Two-electron density-matrix bounds for FPN⁻ with P–F at 3.5 Å, (8e, 7o)

The model geometry is Cs, with these bond lengths in Å: P–N 1.51; P–F 1.76. Angle: F–P–N 115°. From there P–F is set to 3.5 Å, the pieces moving rigidly. H is the Coulomb Hamiltonian of 8 electrons in the 7 natural orbitals of a ¹A′ CASSCF/cc-pVDZ solution, with 12 inner orbitals (10 a′, 2 a″) kept full. This finite model is defined by its integrals in double precision, and its lower bounds say nothing about the continuum.

Orbitals (Cs labels; main atomic weights):
1 (a′): mixed; P 3s 38%, N 2s 32%
2 (a′): σ(P–N); N 2p 59%, P 3p 34%
3 (a′): in-plane π(P–N); N 2p 57%, P 3p 42%
4 (a″): π(P–N); N 2p 54%, P 3p 45%
5 (a″): π*(P–N); P 3p 53%, N 2p 46%
6 (a′): in-plane π*(P–N); P 3p 54%, N 2p 43%
7 (a′): σ*(P–N); P 3p 45%, N 2p 22%

The determinant Φ with occupations |2222000⟩ lies at −494.5266 hartree. E is H's lowest singlet eigenvalue, in millihartree (mEh) from there, and −E will be called the correlation energy. How closely does each positivity condition bound E, and what does it forbid?

Energy bounds are rounded outwards (lower ones down, upper ones up). The gaps and percentages that follow come from the printed numbers, and are rounded down where marked ≥.

⟨H⟩ is linear in the one- and two-electron density matrices (the moments), so its minimum under conditions that every state obeys is a lower bound, here certified in interval arithmetic. The minimizing moments are called the optimum. With annihilators a, occupations n = a†a and their total N, ⟨B†B⟩ ≥ 0 for any linear combination B of monomials aa (D), a†a† (Q) or a†a (G). For aaa (T1) or a†aa (T2), the three-electron terms cancel in ⟨B†B + BB†⟩ ≥ 0. The moments are spin-invariant, and obey the sum rules ⟨X(N − 8)⟩ = ⟨XS_z⟩ = 0 for X = 1 or a†a. So the 8 electrons form 10 singlet and 18 triplet pairs, and the 6 holes 6 and 9. The 365 distinct moments fill blocks of these sizes.
operators | A′ | A″
D, Q, spin 0 | 18 | 10
D, Q, spin 1 | 11 | 10
G, spin 0 | 29 | 20
G, spin 1 | 29 | 20
T1, spin 1/2 | 60 | 52
T1, spin 3/2 | 15 | 20
T2, spin 1/2 | 185 | 158
T2, spin 3/2 | 75 | 72

H couples Φ by V = 226 mEh to a function with occupations |2211110⟩ that lies Δ = 906 above it, so those two alone reach about Δ/2 − √(V² + Δ²/4) = −53. Full CI (260 ¹A′ functions) gives a state Ψ with the leading weights |2222000⟩ 0.904, |2211110⟩ 0.023, |2220200⟩ 0.021, |2202020⟩ 0.020, |2112011⟩ 0.0084, |2121101⟩ 0.0084 and occupations 1.990, 1.971, 1.919, 1.917, 0.088, 0.085, 0.030. Ψ proves E ≤ −137.391 and is numerically exact, so a lower bound's gap to that is its own slack. Among cheaper upper bounds, CISD (51 functions) gives −125.4, CISDT (134 functions) gives −125.5 and CISDTQ (222 functions) gives −137.10.

In the ladder, Pauli caps each spin orbital at one electron. An eigenvalue is the least value of a condition's mean square over B with coefficients of norm 1, and the last column has those below −10⁻⁵ of the next two conditions, at each optimum.
conditions | E ≥ | gap | gap over −E | seconds | eigenvalues
D | −2146 | 2008.609 | 1462% | 0.03 | Q −2.6, G −10
D+Pauli | −1908 | 1770.609 | 1289% | 0.03 | Q −0.93, G −4.8
DQ | −806 | 668.609 | 487% | 0.05 | G −1.4, T1 −0.33
DG | −163.3 | 25.909 | 19% | 0.07 | Q −0.077, T1 −0.063
DQG | −145.15 | 7.759 | 5.6% | 0.1 | T1 −0.0056, T2 −0.0091
DQG+T1 | −142.71 | 5.319 | 3.9% | 0.2 | T2 −0.0037
DQG+T2 | −138.528 | 1.137 | 0.83% | 1.1 | –
DQG+T1+T2 | −138.528 | 1.137 | 0.83% | 1.3 | –

D alone lets orbital 2 [σ(P–N)] hold 3.56 electrons, and Pauli closes 12% of the D gap.

The D+Pauli optimum violates Q, for example on orbitals 1 [mixed] and 2 [σ(P–N)]. Take B₁ = a†₁↑a†₁↓ and B₂ = a†₂↑a†₂↓.
rounded mean of | Ψ | D+Pauli
B₁†B₁ = (1−n₁↑)(1−n₁↓) = 1 − n₁↑ − n₁↓ + n₁↑n₁↓ | 0.005 | 0.878
B₂†B₂ = (1−n₂↑)(1−n₂↓) = 1 − n₂↑ − n₂↓ + n₂↑n₂↓ | 0.005 | 0.798
B₁†B₂ = a₁↓a₁↑a†₂↑a†₂↓ = a†₂↑a†₂↓a₁↓a₁↑ | 0.002 | −1.701
In the last column the cross term's size exceeds the Cauchy–Schwarz limit √(0.878×0.798) = 0.837. For B = B₁ + B₂, ⟨B†B⟩ = 0.878 + 0.798 − 2×1.701 = −1.726, against 0.014 in Ψ. In all, Q closes 62% of the D+Pauli gap. Imposing this 2×2 block alone gives E ≥ −1864, or 4.0% of the gain from Q. All of Q on these 2 orbitals gives E ≥ −1854, or 4.9% of that gain.

The DQ optimum violates G, for example on orbitals 2 [σ(P–N)], 3 [in-plane π(P–N)], 4 [π(P–N)], 5 [π*(P–N)], 6 [in-plane π*(P–N)] and 7 [σ*(P–N)]. Take B₁ = a†₅↓a₄↓, B₂ = a†₃↓a₆↓ and B₃ = a†₂↑a₇↑.
rounded mean of | Ψ | DQ
B₁†B₁ = n₄↓(1−n₅↓) = n₄↓ − n₄↓n₅↓ | 0.954 | 0.815
B₂†B₂ = (1−n₃↓)n₆↓ = n₆↓ − n₃↓n₆↓ | 0.038 | 0.177
B₃†B₃ = (1−n₂↑)n₇↑ = n₇↑ − n₂↑n₇↑ | 0.013 | 0.165
B₁†B₂ = a†₄↓a₅↓a†₃↓a₆↓ = −a†₃↓a†₄↓a₆↓a₅↓ | −0.051 | −0.380
B₁†B₃ = a†₄↓a₅↓a†₂↑a₇↑ = −a†₂↑a†₄↓a₇↑a₅↓ | −0.056 | −0.361
B₂†B₃ = a†₆↓a₃↓a†₂↑a₇↑ = −a†₂↑a†₆↓a₇↑a₃↓ | 0.013 | −0.013
For B = B₁ + B₂ + B₃, the last column gives ⟨B†B⟩ = 0.815 + 0.177 + 0.165 − 2×0.380 − 2×0.361 − 2×0.013 = −0.351, against 0.817 in Ψ. In all, G closes 99% of the DQ gap. Imposing this 3×3 block alone gives E ≥ −775, or 4.7% of the gain from G. All of G on these 6 orbitals gives E ≥ −154.40, or 99% of that gain.

The DG optimum violates Q, for example on orbitals 1 [mixed], 3 [in-plane π(P–N)] and 6 [in-plane π*(P–N)]. Take B₁ = a†₆↑a†₆↓, B₂ = a†₃↑a†₃↓ and B₃ = a†₁↑a†₁↓.
rounded mean of | Ψ | DG
B₁†B₁ = (1−n₆↑)(1−n₆↓) = 1 − n₆↑ − n₆↓ + n₆↑n₆↓ | 0.941 | 0.940
B₂†B₂ = (1−n₃↑)(1−n₃↓) = 1 − n₃↑ − n₃↓ + n₃↑n₃↓ | 0.024 | 0.027
B₃†B₃ = (1−n₁↑)(1−n₁↓) = 1 − n₁↑ − n₁↓ + n₁↑n₁↓ | 0.005 | 0.012
B₁†B₂ = a₆↓a₆↑a†₃↑a†₃↓ = a†₃↑a†₃↓a₆↓a₆↑ | −0.146 | −0.171
B₁†B₃ = a₆↓a₆↑a†₁↑a†₁↓ = a†₁↑a†₁↓a₆↓a₆↑ | −0.045 | −0.130
B₂†B₃ = a₃↓a₃↑a†₁↑a†₁↓ = a†₁↑a†₁↓a₃↓a₃↑ | 0.008 | −0.005
For B = B₁ + 3B₂ + 3B₃, the last column gives ⟨B†B⟩ = 0.940 + 9×0.027 + 9×0.012 − 6×0.171 − 6×0.130 − 18×0.005 = −0.605, against 0.200 in Ψ. In all, Q closes 70% of the DG gap. Imposing this 3×3 block alone gives E ≥ −159.9, or 19% of the gain from Q. All of Q on these 3 orbitals gives E ≥ −159.9, or 19% of that gain.

The DQG optimum violates T1, for example on orbitals 1 [mixed], 3 [in-plane π(P–N)], 4 [π(P–N)], 5 [π*(P–N)] and 6 [in-plane π*(P–N)]. Take B₁ = a₄↑a₃↑a₁↑ and B₂ = a₆↑a₅↑a₁↑ (braces are anticommutators).
rounded mean of | Ψ | DQG
{B₁†, B₁} = n₁↑n₃↑n₄↑ + (1−n₁↑)(1−n₃↑)(1−n₄↑) = 1 − n₁↑ − n₃↑ − n₄↑ + n₁↑n₃↑ + n₁↑n₄↑ + n₃↑n₄↑ | 0.9187 | 0.9104
{B₂†, B₂} = n₁↑n₅↑n₆↑ + (1−n₁↑)(1−n₅↑)(1−n₆↑) | 0.0057 | 0.0000
{B₁†, B₂} = [n₁↑ + (1−n₁↑)]a†₃↑a†₄↑a₆↑a₅↑ = a†₃↑a†₄↑a₆↑a₅↑ | 0.0514 | 0.0504
In the last column B₂ has a mean square of about zero, which by Cauchy–Schwarz leaves no room for such a cross term. For B = B₁ − 12B₂, ⟨B†B + BB†⟩ = 0.9104 + 144×0.0000 − 24×0.0504 = −0.2992, against 0.5059 in Ψ. In all, T1 closes 31% of the DQG gap. Imposing this 2×2 block alone gives E ≥ −145.03, or 4.9% of the gain from T1. All of T1 on these 5 orbitals gives E ≥ −144.48, or 27% of that gain.

The DQG optimum violates T2, for example on orbitals 1 [mixed], 3 [in-plane π(P–N)] and 5 [π*(P–N)]. Take B₁ = a†₃↓a₅↓a₁↑ and B₂ = a†₃↑a₅↑a₁↑.
rounded mean of | Ψ | DQG
{B₁†, B₁} = n₁↑(1−n₃↓)n₅↓ + (1−n₁↑)n₃↓(1−n₅↓) = n₃↓ − n₁↑n₃↓ + n₁↑n₅↓ − n₃↓n₅↓ | 0.0097 | 0.0041
{B₂†, B₂} = n₁↑(1−n₃↑)n₅↑ + (1−n₁↑)n₃↑(1−n₅↑) | 0.0097 | 0.0037
{B₁†, B₂} = −[n₁↑ + (1−n₁↑)]a†₃↑a†₅↓a₅↑a₃↓ = −a†₃↑a†₅↓a₅↑a₃↓ | −0.0038 | −0.0062
In the last column the cross term's size exceeds the Cauchy–Schwarz limit √(0.0041×0.0037) = 0.0039. For B = B₁ + B₂, ⟨B†B + BB†⟩ = 0.0041 + 0.0037 − 2×0.0062 = −0.0046, against 0.0118 in Ψ. In all, T2 closes 85% of the DQG gap. Imposing this 2×2 block alone gives E ≥ −145.11, or 0.6% of the gain from T2. All of T2 on these 3 orbitals gives E ≥ −145.00, or 2.3% of that gain.

The DQG+T1 optimum violates T2, for example on orbitals 1 [mixed] and 7 [σ*(P–N)]. For B = a†₁↓a₇↓a₁↑, {B†, B} = n₁↑(1−n₁↓)n₇↓ + (1−n₁↑)n₁↓(1−n₇↓) = n₁↓ − n₁↑n₁↓ + n₁↑n₇↓ − n₁↓n₇↓ has the mean 0.0001 in Ψ, but −0.0002 in that optimum. In all, T2 closes 79% of the DQG+T1 gap. Imposing this inequality alone gives E ≥ −142.69, or 0.5% of the gain from T2. All of T2 on these 2 orbitals gives E ≥ −142.67, or 1.0% of that gain.

The optima's moments, here and above, are uncertified. In this selection, n with no arrow counts both spins, and S is an orbital's spin.
rounded mean of | Ψ | DQG+T1+T2 | DQG+T1 | DQG | DQ
n₁ | 1.990 | 1.990 | 1.989 | 1.987 | 1.978
n₂ | 1.971 | 1.971 | 1.968 | 1.966 | 1.670
n₃ | 1.919 | 1.916 | 1.911 | 1.909 | 1.646
n₄ | 1.917 | 1.914 | 1.910 | 1.907 | 1.641
n₅ | 0.088 | 0.090 | 0.096 | 0.100 | 0.371
n₆ | 0.085 | 0.088 | 0.093 | 0.098 | 0.359
n₇ | 0.030 | 0.030 | 0.032 | 0.033 | 0.335
a†₅↑a†₅↓a₄↓a₄↑ | −0.149 | −0.151 | −0.158 | −0.162 | −0.379
a†₆↑a†₆↓a₃↓a₃↑ | −0.146 | −0.148 | −0.155 | −0.158 | −0.377
a†₇↑a†₇↓a₂↓a₂↑ | −0.066 | −0.067 | −0.073 | −0.080 | −0.356
S₃·S₆ | −0.019 | −0.018 | −0.020 | −0.018 | 0.000
S₂·S₇ | −0.012 | −0.011 | −0.013 | −0.012 | −0.001

So −138.528 ≤ E ≤ −137.391. CISD provably holds at least 125.4/145.15 ≥ 86.3% of the correlation energy by DQG, and 125.4/138.528 ≥ 90.5% by DQG+T1+T2.